Confining the equilibrium size of ¹A₁ in two electrons on three charges 5/4 (isosceles triangle with apex angle 120°)

Two electrons move in the continuum around fixed point charges: X(1) and X(3) are each a distance R from X(2), at an angle of 120°. In atomic units Ĥ = h₁ + h₂ + 1/r₁₂ + C/R, with h = −∇²/2 − (5/4)/r_X(1) − (5/4)/r_X(2) − (5/4)/r_X(3). Here C/R is the centres' exact repulsion, so C is 2·(25/16)/1 + (25/16)/1.732 ≈ 4.027. The point group is C2v, with X(1) at (0, 0.87, −0.17)R, X(2) at (0, 0, 0.33)R and X(3) at (0, −0.87, −0.17)R. E(R) is the lowest level in ¹A₁ (totally symmetric). Where is its minimum, with the shape held fixed?

Bounds are rounded outwards (lower ones down, upper ones up), C is rounded down in the bound for small R, and each chord's constant term comes from its rounded slope. Gaps and percentages come from the printed numbers, and the gaps are rounded up.

At each size, h is replaced by certified lower bounds on its levels, and 1/r₁₂ by the smaller (Q r₁₂ Q)⁻¹ on a set Q of orbital pairs. That is Bazley's lower bound on E, and it also gives a ρ below the next level. A normalized ψ of K correlated Gaussians gives the upper bound λ, with residual r = (Ĥ − λ)ψ. For a shift c that makes Ĥ + c positive, (Ĥ − E)(Ĥ − ρ)/(Ĥ + c) ≥ 0. This weighted form of Temple's inequality puts E within the gap μ(ρ + c)/(ρ − λ) of λ, for a certified μ ≥ ⟨r|(Ĥ + c)⁻¹|r⟩, rounded up far enough to cover the rounding of λ. An uncertified scan with a small basis locates the well and guides the choice of sizes. At R = 1.67, where ρ = −0.820 and c = 4.689:

K | λ | weighted gap
8 | −1.618 | 0.0262·3.869/0.798 ≤ 0.128
16 | −1.6270 | 0.00645·3.869/0.8070 ≤ 0.0310
32 | −1.62937 | 0.000980·3.869/0.80937 ≤ 0.00469
64 | −1.629697 | 0.000113·3.869/0.809697 ≤ 0.000540
128 | −1.6297346 | 1.07×10⁻⁵·3.869/0.8097346 ≤ 0.0000512
256 | −1.62973797 | 1.29×10⁻⁶·3.869/0.80973797 ≤ 0.00000617

The well's lowest upper bound is U = −1.62973797, at R = 1.67. Other sizes, each with its own c, can do with fewer Gaussians where they lie well above that:

R | Bazley | ρ | K | λ | weighted gap | best lower bound L | seconds
0.45 | 0.9727 | 3.371 | 8 | 1.0475 | 0.0186·10.722/2.3235 ≤ 0.0859 | 0.9727 | 6.8
1 | −1.4437 | −0.012 | 16 | −1.3991 | 0.00458·5.561/1.3871 ≤ 0.0184 | −1.4175 | 6.8
1.43 | −1.6416 | −0.616 | 64 | −1.614419 | 9.03×10⁻⁵·4.568/0.998419 ≤ 0.000414 | −1.614833 | 12
1.59 | −1.6529 | −0.759 | 128 | −1.6284604 | 1.08×10⁻⁵·3.809/0.8694604 ≤ 0.0000474 | −1.6285078 | 21
1.641 | −1.6530 | −0.799 | 256 | −1.62962044 | 1.39×10⁻⁶·3.847/0.83062044 ≤ 0.00000644 | −1.62962688 | 73
1.656 | −1.6527 | −0.811 | 256 | −1.62972656 | 1.37×10⁻⁶·3.858/0.81872656 ≤ 0.00000646 | −1.62973302 | 73
1.67 | −1.6520 | −0.820 | 256 | −1.62973797 | 1.29×10⁻⁶·3.869/0.80973797 ≤ 0.00000617 | −1.62974414 | 73
1.674 | −1.6531 | −0.825 | 256 | −1.62972622 | 1.41×10⁻⁶·3.87/0.80472622 ≤ 0.00000679 | −1.62973301 | 66
1.689 | −1.6527 | −0.835 | 256 | −1.62962518 | 1.46×10⁻⁶·3.681/0.79462518 ≤ 0.00000677 | −1.62963195 | 74
1.74 | −1.6501 | −0.870 | 128 | −1.6286553 | 1.08×10⁻⁵·3.716/0.7586553 ≤ 0.0000529 | −1.6287082 | 21
1.91 | −1.6418 | −0.978 | 64 | −1.620053 | 0.000118·3.614/0.642053 ≤ 0.000665 | −1.620718 | 9.9
2.45 | −1.5826 | −1.178 | 64 | −1.57042 | 0.000144·3.279/0.39242 ≤ 0.00121 | −1.57163 | 9.7
4 | −1.4785 | −1.372 | 8 | −1.458 | 0.0329·3.522/0.086 ≤ 1.348 | −1.4785 | 5.1
4.5 | −1.4733 | −1.407 | 16 | −1.4651 | 0.00584·3.399/0.0581 ≤ 0.3417 | −1.4733 | 8.7
4.9 | −1.4698 | −1.424 | 128 | −1.466844 | 6.77×10⁻⁶·3.455/0.042844 ≤ 0.000546 | −1.467390 | 21
5.2 | −1.4744 | −1.439 | 16 | −1.4651 | 0.00527·3.487/0.0261 ≤ 0.7041 | −1.4744 | 7.0
7 | −1.4864 | −1.472 | 8 | −1.469 | no bound | −1.4864 | 7.4

Scaling lengths by R turns R²Ĥ into a kinetic energy plus R times a fixed potential, so R²E is concave and lies above its chords. Between sizes a and b, R²(E − U) is therefore at least its own chord less |U|(R − a)(b − R). Give each size with L > U the reach w = R√((L − U)/|U|), rounded down. By Cauchy–Schwarz, E stays above U between two sizes whose reaches add up to more than the step between them:

R | L − U | w | w + next w, against the step
0.45 | 2.60243797 | 0.568 | 0.928 > 0.55
1 | 0.21223797 | 0.36 | 0.496 > 0.43
1.43 | 0.01490497 | 0.136 | 0.1796 > 0.16
1.59 | 0.00123017 | 0.0436 | 0.0571 > 0.051
1.641 | 0.00011109 | 0.0135 | 0.01638 > 0.015
1.656 | 0.00000495 | 0.00288 | —
1.67 | −0.00000617 | no reach | —
1.674 | 0.00000496 | 0.00292 | 0.01652 > 0.015
1.689 | 0.00010602 | 0.0136 | 0.0573 > 0.051
1.74 | 0.00102977 | 0.0437 | 0.1857 > 0.17
1.91 | 0.00901997 | 0.142 | 0.604 > 0.54
2.45 | 0.05810797 | 0.462 | 1.672 > 1.55
4 | 0.15123797 | 1.21 | 2.6 > 0.5
4.5 | 0.15643797 | 1.39 | 2.93 > 0.4
4.9 | 0.16234797 | 1.54 | 3.14 > 0.3
5.2 | 0.15533797 | 1.6 | 3.67 > 1.8
7 | 0.14333797 | 2.07 | —

For small R, uniting the centres and dropping the electrons' repulsion (1s², charge 15/4) gives E ≥ −14.0625 + 4.0271/R, which is at least −0.64 up to R = 0.3. Its reach there is 0.233, and 0.801 > 0.15 joins it to R = 0.45. Over R ≤ 7, then, E is lowest between R = 1.656 and 1.674 (±0.54%), which proves a local minimum. The chords there, rounded down to R²E ≥ 4.51072760 − 5.42270721R and 4.54305859 − 5.44206708R, keep E above −1.6297678 and −1.6297442, so that minimum is in [−1.6297678, −1.62973797]. E is at least −1.467390 at R = 4.9 and down to −1.469 or less at 7, so a barrier separates the well from the latter size. Scaling a trial function of kinetic energy T from its own size a gives E(R) ≤ T(a/R)² + (λ − T)(a/R). That is weakest between R = 2.45 and 4, where T = 1.3291 and 1.3699, and keeps E below −1.417 all the way. So the barrier is between 0.16234797 and 0.2127678 high. The minimum is between 0.06723797 and 0.0672678 below separated centres with one 1s electron on a charge 5/4 and one 1s electron on another charge 5/4 (−25/32 − 25/32 = −1.5625), a depth known to ±0.022%. Other ways of breaking up, or of changing shape, may lie lower. Bazley's bounds alone first exceed U at R = 1 and 2.45, going outwards.